6 to 87 fermions held together by springs and a Gaussian core

N identical fermions move in the three-dimensional continuum at zero total momentum, with H = Σpᵢ²/2m + Σv(rᵢⱼ) over all pairs and v(r) = r² + 2 exp(−(r/0.5)²). Units are ħ = m = 1. They have three spin states. Bound the bottom E of the spectrum when these hold 2 + 2 + 2, 3 + 2 + 2, 9 + 6 + 4 or 35 + 28 + 24 particles.

Bounds are rounded outwards (lower ones down, upper ones up), with each boson energy in the summary rounded up. Gaps come from the printed numbers.

Pairs. At zero total momentum H is the sum over pairs of ap² + v with a = 2/N (Hall–Post), so an even pair is above that operator's lowest even level, and an odd pair above its lowest odd one. Even pairs outnumber odd ones by at most Σ(column − row) over the Young diagram whose columns are the spin populations.
Stars. H is also half the sum, over each choice of a central particle, of the others moving independently around it in ap² + v with a = 1/(N − 1) (Lévy-Leblond). They must fill its levels by Pauli's rule. Let Fₙ be the sum of the lowest n states; labels such as 1p count the levels within a partial wave. A spin state with n particles then contributes [(N − n)Fₙ + nFₙ₋₁]/2.
Upper bounds come from determinants of oscillator orbitals, the lowest being exp(−r²/2s), filled in the order x, y, z, xx, xy, xz, yy, …. With Q quanta, their internal kinetic energy is (Q + (3/2)(N − 1))/2s, and their potential energy is a sum of Talmi integrals Iₖ, the means of v in the densities r²ᵏ exp(−r²/2s). As v is convex in r², any tangent α + λr² lies below it, and that solvable problem bounds E from the same side (envelope theory).

N = 2 + 2 + 2. At a = 1/3 the even and odd levels are at least 2.016 and 2.978. The diagram gives 3, so at least 6 of the 15 pairs are odd, and E ≥ 9 × 2.016 + 6 × 2.978 ≥ 36.01. At a = 1/5 the lowest states are at or above 1.692 (1s) and 2.370 (1p ×3), so E ≥ 6 F₂ + 3 F₁ = 6 × 4.062 + 3 × 1.692 ≥ 29.44. The determinant has Q = 3 and ⟨H⟩ = 5.25/s + (33/4)I₀ + (9/2)I₁ + (9/4)I₂. At s = 0.318, I₀, I₁, … ≈ 1.253771, 1.674585, 2.249867, so ⟨H⟩ ≈ 16.5094 + 22.9414 and E ≤ 39.46. The tangent at r = 1.12 has α ≈ 0.07968 and λ ≈ 0.9470, so E ≥ 15α + 10.5√(12λ) ≥ 36.59.

N = 3 + 2 + 2. At a = 2/7 the even and odd levels are at least 1.907 and 2.775. The diagram gives 1, so at least 10 of the 21 pairs are odd, and E ≥ 11 × 1.907 + 10 × 2.775 ≥ 48.72. At a = 1/6 the lowest states are at or above 1.599 (1s) and 2.193 (1p ×3), so E ≥ 2 F₃ + 6.5 F₂ + 2 F₁ = 2 × 5.985 + 6.5 × 3.792 + 2 × 1.599 ≥ 39.81. The determinant has Q = 4 and ⟨H⟩ = 6.5/s + (39/4)I₀ + (17/2)I₁ + (11/4)I₂. At s = 0.296, I₀, I₁, … ≈ 1.212, 1.576, 2.101, so ⟨H⟩ ≈ 21.96 + 30.99 and E ≤ 52.95. The tangent at r = 1.09 has α ≈ 0.09930 and λ ≈ 0.9310, so E ≥ 21α + 13√(14λ) ≥ 49.01.

N = 9 + 6 + 4. At a = 2/19 the even and odd levels are at least 1.409 and 1.826. The diagram gives −43, so at least 107 of the 171 pairs are odd, and E ≥ 64 × 1.409 + 107 × 1.826 ≥ 285.5. At a = 1/18 the lowest states are at or above 1.224 (1s), 1.465 (1p ×3) and 1.808 (1d ×5), so E ≥ 5 F₉ + 4.5 F₈ + 6.5 F₆ + 3 F₅ + 7.5 F₄ + 2 F₃ = 5 × 14.659 + 4.5 × 12.851 + 6.5 × 9.235 + 3 × 7.427 + 7.5 × 5.619 + 2 × 4.154 ≥ 263.8. The determinant has Q = 23 and ⟨H⟩ = 25/s + (673/16)I₀ + (343/4)I₁ + (3/2)I₂ + 37I₃ + (75/16)I₄. At s = 0.19, I₀, I₁, … ≈ 1.0700, 1.1484, 1.4087, 1.7412, 2.1024, so ⟨H⟩ ≈ 131.6 + 219.9 and E ≤ 351.5. The tangent at r = 0.99 has α ≈ 0.1952 and λ ≈ 0.8413, so E ≥ 171α + 50√(38λ) ≥ 316.0.

N = 35 + 28 + 24. At a = 2/87 the even and odd levels are at least 1.063 and 1.164. The diagram gives −1173, so at least 2457 of the 3741 pairs are odd, and E ≥ 1284 × 1.063 + 2457 × 1.164 ≥ 4224. At a = 1/86 the lowest states are at or above 0.981 (1s), 1.031 (1p ×3), 1.121 (1d ×5), 1.242 (1f ×7), 1.385 (2s), 1.387 (1g ×9), 1.452 (2p ×3) and 1.549 (1h ×11), so E ≥ 26 F₃₅ + 17.5 F₃₄ + 29.5 F₂₈ + 14 F₂₇ + 31.5 F₂₄ + 12 F₂₃ = 26 × 45.891 + 17.5 × 44.342 + 29.5 × 35.145 + 14 × 33.693 + 31.5 × 29.467 + 12 × 28.080 ≥ 4742. The determinant has Q = 243 and ⟨H⟩ = 186/s + ⟨V⟩. At s = 0.0981, ⟨H⟩ ≈ 1896.024 + 4307.981 and E ≤ 6205. The tangent at r = 0.894 has α ≈ 0.3432 and λ ≈ 0.6729, so E ≥ 3741α + 372√(174λ) ≥ 5309.

Summary. The first bound puts every pair in the even level. The gap is between the best lower bound and the upper one, relative to the trial state's kinetic energy.
N | no Pauli rule | parity | stars | envelope | upper bound | gap
2 + 2 + 2 | 30.24 | 36.01 | 29.44 | 36.59 | 39.46 | 17% (envelope)
3 + 2 + 2 | 40.04 | 48.72 | 39.81 | 49.01 | 52.95 | 18% (envelope)
9 + 6 + 4 | 240.9 | 285.5 | 263.8 | 316.0 | 351.5 | 27% (envelope)
35 + 28 + 24 | 3976 | 4224 | 4742 | 5309 | 6205 | 47% (envelope)
Subtracting the energy of a Gaussian state of as many bosons proves that antisymmetry costs at least 36.59 − 30.51 = 6.08 for N = 6, 49.01 − 40.48 = 8.53 for N = 7, 316.0 − 248.0 = 68.0 for N = 19 and 5309 − 4341 = 968 for N = 87.